Exactly solvable pieces for the spin-1/2 Heisenberg model on a 1/3-depleted square lattice, J = (1, 1/3, 2/3)

Spins 1/2 sit on an infinite square lattice with 1/3 of its sites removed. Its 2D cell has four sites (A1, A2, B, C), and A2(−1,1) is A2 shifted by (−1,1) cells. Each cell's five bonds form three symmetry classes:
class 1, J₁ = 1: A1–B, A2–B (making three-site paths)
class 2, J₂ = 1/3: A1–A2(−1,1) (making dimers)
class 3, J₃ = 2/3: A1–C, A2–C(0,−1) (making three-site paths)
H = Σ J Sᵢ·Sⱼ counts each bond once, with ħ = 1. Bound the ground-state energy per site, e.

Decimal bounds are rounded outwards (lower ones down, upper ones up). Gaps and percentages come from the printed numbers.

Let cₖ be the mean of ⟨S·S⟩ over class k. The classes have 1/2, 1/4 and 1/2 bonds per site, so e = (1/2)c₁ + (1/12)c₂ + (1/3)c₃. An operator inequality on a small piece, averaged over its symmetry copies, constrains c₁, c₂ and c₃ in any state. Minimizing e under such constraints gives a lower bound. A piece's sites are numbered as listed, and a sum of spins shares its letter with its quantum number.

Single bonds allow −3/4 ≤ c₁, c₂, c₃ ≤ 1/4, so e ≥ −11/16, with the optimum c = (−3/4, −3/4, −3/4).

Stars.
(a) On the two-arm star {A1, B, C}, K = S₂+S₃ and T = S₁+K give S₁·K = (1/2)T(T+1) − (1/2)K(K+1) − 3/8, with minimum −1 at (K, T) = (1, 1/2) (next 0 at (0, 1/2), then 1/2 at (1, 3/2)). Its bonds 1–2 (class 1) and 1–3 (class 3) give c₁ + c₃ ≥ −1, which the last optimum's −3/2 violates.
(b) The two-arm star {B, A1, A2} has the levels of (a). Its two bonds of class 1 give 2c₁ ≥ −1, which the last optimum's −3/2 violates.
(c) On the three-arm star {A1, B, C, A2(−1,1)}, K = S₂+S₃+S₄ and T = S₁+K give S₁·K = (1/2)T(T+1) − (1/2)K(K+1) − 3/8, with minimum −5/4 at (K, T) = (3/2, 1) (next −3/4 at (1/2, 0), then 1/4 at (1/2, 1)). Its bonds 1–2 (class 1), 1–4 (class 2) and 1–3 (class 3) give c₁ + c₂ + c₃ ≥ −5/4, which the last optimum's −9/4 violates.
By (a), (b) and (c), e = (1/4)(c₁ + c₃) + (1/12)(2c₁) + (1/12)(c₁ + c₂ + c₃) ≥ −1/4 − 1/12 − 5/48 = −7/16, now at c = (−1/2, −1/4, −1/2).

Trial states give upper bounds.
Put B and C down and A1 and A2 up, reversing with each step along the first axis. Then 2 of 2, 1 of 1 and 2 of 2 bonds are antiparallel, so c = (−1/4, −1/4, −1/4) and e ≤ −11/48 < −0.2291.
On each antiparallel bond of class 1 or 3, with i up and j down, now apply exp(−2iθ SˣᵢSʸⱼ), and write s = sin θ, u = cos θ. These gates commute, and a partner of spin S shortens a site's mean spin by u^(2S). Summing 2S over a site's partners gives m = 2. With g = uᵐ⁻¹, a gated bond's ⟨S·S⟩ is multiplied by gᵢgⱼ + s(gᵢ + gⱼ), and any other's by u^(2S) for each partner that its ends don't share:
  c₁ = −(1/4)u² − (1/2)su
  c₂ = −(1/4)u⁴
  c₃ = −(1/4)u² − (1/2)su
At s = 0.5, c ≈ (−0.4040, −0.140625, −0.4040) and e ≤ −0.3483.
Or isolate the bond {A1, C} and the bond {A2, B}, repeated in every cell. Rotation-averaged ground states make all other bonds vanish. So e ≤ (−1/2 − 3/4)/4 = −5/16 = −0.3125.

Each row keeps the pieces above it, except in the last column. Gaps run from the exact fractions above to the −0.3483 of the gated state, relative to its magnitude.
pieces added | inequalities kept for these pieces (the strongest for each left side) | e ≥ | gap | e ≥ from these and single bonds
single bonds | 6 | −0.6875 | 97% | −0.6875
stars | 6 | −0.4375 | 26% | −0.4375
Of the inequalities kept in all rows together, three aren't printed above, as no bound in the table needs them.

So −0.4375 ≤ e ≤ −0.3483. The gated state leaves slack 0.1920 in (a), 0.1920 in (b) and 0.3014 in (c). Multiplied by 1/4, 1/12 and 1/12, that is 54%, 18% and 28% of the gap of 0.0892. With e ≤ −0.3483, the inequalities above force −0.500 ≤ c₁ ≤ −0.135; c₂ ≥ −0.607; c₃ ≤ −0.143.

Varying J₂ alone also uses:
  c₁ + c₂ ≥ −1, from equal weights on the two-arm star {A1, B, A2(−1,1)}
The bound is then a broken line:
J₂ | optimal c | e ≥
0 to 4/3 | (−1/2, −1/4, −1/2) | −5/12 − (1/16)J₂
4/3 to 2 | (−1/2, −1/2, −1/4) | −1/3 − (1/8)J₂